Ground state of 25 particles with the Yukawa repulsion exp(−2r)/r in a 2D Mexican-hat trap

25 identical classical particles move in 2 dimensions, each with the energy U = ρ⁴/4 − ρ²/2 at distance ρ from the centre. Each of the 300 pairs adds v = exp(−2r)/r, with r the straight-line distance. Enclose the lowest energy E₀ over all configurations.

Bounds are rounded outwards (lower ones down, upper ones up). Gaps come from the printed bounds, and shares of the gap are rounded so that they add up.

The tangent in r² at r = 1.8 gives v ≥ 0.050093 − 0.010776r² (rounded outwards). As Σ_pairs r² ≤ 25 Σρ², each particle is left with U − 0.2694ρ² ≥ −0.59198, and E₀ ≥ 0.2. A regular 25-gon at ρ = 1.55 has the distances 0.389, 0.771, 1.141, 1.493, 1.822, 2.122, 2.389, 2.617, 2.805, 2.948, 3.045, 3.094. Unrounded, they give v = 1.1833, 0.27756, 0.089417, 0.033778, 0.014346, 0.0067609, 0.0035250, 0.0020355, 0.0013053, 0.00093238, 0.00074382, 0.00066402, with U = 0.241752, so E₀ ≤ 46.5.

The best of 600 numerical descents (one mirror line), with its particles grouped by ρ, and with distances and energies from the unrounded positions:
particles | ρ | azimuths φ (°) | nearest r | ΣU | Σv within
2 | 0.339 | 90 270 | 0.678 | −0.1083 | 0.3802
8 | 0.92 to 1.01 | 23 68 115 158 202 245 292 337 | 0.66 to 0.71 | −1.9756 | 3.0062
15 | 1.56 to 1.67 | 0 23 47 71 95 120 144 168 192 216 240 265 289 313 337 | 0.65 to 0.68 | 6.0852 | 6.8582
Pairs between rows add 2.8124 (1 with 2), 0.8520 (1 with 3), 8.8611 (2 with 3). The total, verified and rounded up, gives E₀ ≤ 26.772.

Let K(x, x′) = Σ_m K_m(ρ, ρ′) cos m(φ − φ′). If each K_m is a positive semidefinite form in a few functions of ρ, then Σ_ij K, with i = j included, is a sum of squares. Subtracting it and sharing the one-body terms among the pairs gives E₀ ≥ 300 min [v − 2K(x, x′) + W(x) + W(x′)] with W = [U − K(x, x)]/24. With functions adapted to the trial configuration above, a semidefinite program picks K at sampled positions, and the minimum is then bounded rigorously on small cells, and far out by the growth of U. Its dual, the relaxed optimum, is a pair distribution that no configuration need have. The table gives its (uncertified) particle count and mean ρ in zones cut midway between the rows above. Gaps are relative to 25a|v′(a)| = 23.4, with a = 0.661 the median nearest distance.
functions for m = 0, 1, … | relaxed optimum | lower bound | gap | seconds
4 2 1 1 1 | 0.75 at 0.53, 12.06 at 1.05, 12.19 at 1.5 | 15.0 | 50% | 4.5
4 3 2 2 2 1 1 1 | 3.87 at 0.51, 0.88 at 1.05, 20.25 at 1.46 | 21.31 | 23% | 5.0
6 5 4 3 3 3 2 2 1 1 1 1 | 0.92 at 0.21, 7.82 at 0.87, 16.26 at 1.58 | 25.75 | 4.4% | 8.2
8 7 6 6 5 5 4 4 3 3 2 2 2 1 1 1 1 | 2.03 at 0.36, 8.39 at 0.98, 14.58 at 1.62 | 26.643 | 0.55% | 13
11 9 8 8 7 7 7 6 6 5 5 4 4 4 3 3 3 2 2 2 1 1 1 | 2 at 0.34, 8.37 at 0.98, 14.63 at 1.62 | 26.695 | 0.33% | 35

A harmonic costs nothing on a thin ring where its own sum vanishes. On the trial's largest row, the unrounded angles give Σ_ij cos m(φ − φ′) = 0.01, 0.02, 0, 8×10⁻⁵, 0.0005, 0.002, 0.04, 0.05, 0.01, 0.0004, 6×10⁻⁶, 0.004, 0.61, 1.55 for m = 1 to 14. Of the best kernel's gap of 0.077 (with shares from unrounded values), 16% is the trial's Σ_ij K, led by m = 0 (8%). Passing from sampled positions to whole cells loses 59%, and the rest is pairs above the minimum.

The number n of particles with ρ < 1.3125 is 10 in the trial and 10.37 in the best kernel's relaxed optimum. Once n is fixed, pairs with two, one or no particles there can have separate minima. For n = 10 a new kernel gives 45 × 0.086099 + 150 × 0.088879 + 105 × 0.090494 ≥ 26.708. One more kernel is made for n = 0 to 9 together and one for n = 11 to 25 together (150 s in all), and each n takes the best bound from any kernel, the earlier ones included:
n | E, at least
0 to 7 | 27.008
8 | 26.900
9 | 26.788
10 | 26.708
11 | 26.723
12 | 26.774
13 to 25 | 26.824
Bounds above 26.772 rule out all but n = 10 and 11 for a ground state. In all, 26.708 ≤ E₀ ≤ 26.772, a gap of 0.27% against the tangent's 114%.